Diffusion coefficient of a generalized exclusion process with up to 2 particles a site

Each site of an infinite chain holds 0 to 2 particles. Strings of adjacent sites change at these rates:
10 ⇌ 01: 2 both ways
11 ⇌ 02: 3/2 forward, 3 back
20 ⇌ 11: 3 forward, 3/2 back
21 ⇌ 12: 4 both ways
In equilibrium the sites are independent, and 0, 1, 2 have probabilities 1/5, 2/5, 2/5. Particles are conserved, so there is no gap: if nothing else is conserved, hydrodynamics predicts that a wave of small wave number k relaxes at the rate Dk². Bound the Green–Kubo coefficient D.

Bounds are rounded outwards (lower ones down, upper ones up). Percentages come from the printed bounds, and the one after “at least” is rounded down.

The density is 6/5, and the particle number's variance per site is χ = 14/25. By the Varadhan–Spohn formula, Dχ is the infimum of ΣPc(d + δG)². The sum is over the forward moves, of probability P, rate c and particle displacement d, and δG is the change in any weighted count G of local patterns. G = 0 gives Dχ ≤ (2/25)(2) + (4/25)(3/2) + (2/25)(3) + (4/25)(4) = 32/25, so D ≤ 16/7.

Upper bounds. Let N count a pattern, with * for any site. Scaling one count optimally removes b²/A, where b = ΣPc·d·δG and A = ΣPc·δG². For G = N(12) − N(21), the flux Pc splits by (d, δG) as (1, −1): 144/625, (1, 0): 424/625, (1, 1): 8/25, (1, 2): 32/625. The distinct gains from a pattern of up to 3 sites that contains no 0, alone or less its mirror image:
G | b | A | D ≤
N(12) | 12/125 | 76/125 | 2.259
N(112) | 24/625 | 1552/3125 | 2.281
N(122) | 24/625 | 1048/3125 | 2.278
N(12) − N(21) | 24/125 | 472/625 | 2.199
N(112) − N(211) | 48/625 | 0.3973 | 2.260
N(122) − N(221) | 48/625 | 0.3512 | 2.256
Together, N(12) − N(21) and N(1*2) − N(2*1) have A = [[472,−128], [−128,592]]/625 and b = (24/125, 0). The weights −A⁻¹b = (−37/137, −8/137) remove b·A⁻¹b, and give D ≤ 2.194.

Lower bounds. Take other reversible rates a, of either sign, on the same moves, such that forward minus backward rates in a window equal h(window less its last site) − h(window less its first). Then ΣPa·δG = 0 for every G, and Cauchy–Schwarz gives Dχ ≥ (ΣPad)²/Σ(Pa²/c).
With each rule padded to 2 sites, take a = 1 for 10→01, 2 for 11→02, 4 for 20→11, 3 for 21→12. Then h = [1] + 4[2], where brackets test a pattern. So Dχ ≥ (6/5)²/(94/75), and D ≥ 675/329.
With each rule padded to 4 sites, take a = 10 for 0100→0010, 11 for 0101→0011, 8 for 0102→0012, 11 for 1100→1010, 12 for 1101→1011, 9 for 1102→1012, 8 for 2100→2010, 9 for 2101→2011, 6 for 2102→2012, 9 for 0110→0020, 11 for 0111→0021, 13 for 0112→0022, 8 for 1110→1020, 10 for 1111→1021, 12 for 1112→1022, 6 for 2110→2020, 8 for 2111→2021, 10 for 2112→2022, 18 for 0200→0110, 16 for 0201→0111, 12 for 0202→0112, 22 for 1200→1110, 20 for 1201→1111, 16 for 1202→1112, 26 for 2200→2110, 24 for 2201→2111, 20 for 2202→2112, 14 for 0210→0120, 18 for 0211→0121, 18 for 0212→0122, 18 for 1210→1120, 22 for 1211→1121, 22 for 1212→1122, 18 for 2210→2120, 22 for 2211→2121, 22 for 2212→2122. Then h = 10[*1*] + [*11] − 2[*12] + 18[*2*] + 4[*21] + 8[*22] − [1*1] + 2[1*2] + [11*] − 3[111] − 7[112] + 4[12*] + [121] − 6[122] + 2[2*1] + 6[2*2] − 2[21*] − 7[211] − 8[212] + 8[22*] − 6[221] − 14[222]. So Dχ ≥ (892/125)²/(26036/625), and D ≥ 2.182.

Optimizing over all patterns, or all such rates, within a window:
sites | independent choices of a | D ≥ | D ≤ | seconds
2 | 2 | 2.0519 | 2.1986 | <0.01
3 | 2 | 2.0519 | 2.1928 | 0.01
4 | 8 | 2.1846 | 2.19217 | 0.07
5 | 16 | 2.1866 | 2.19209 | 0.8
6 | 54 | 2.19134 | – | 0.5

So 2.19134 ≤ D ≤ 2.19209, a width of 0.034% of the upper bound. The uncorrelated estimate G = 0 is too high by at least 4.2%. With the same rates at other densities (a on 5 sites, G on 4):
density | bound from G = 0 | D ≥ | D ≤
22/101 | 1.883 | 1.862 | 1.863
10/17 | 1.914 | 1.840 | 1.844
42/25 | 2.968 | 2.923 | 2.928
342/181 | 3.538 | 3.528 | 3.530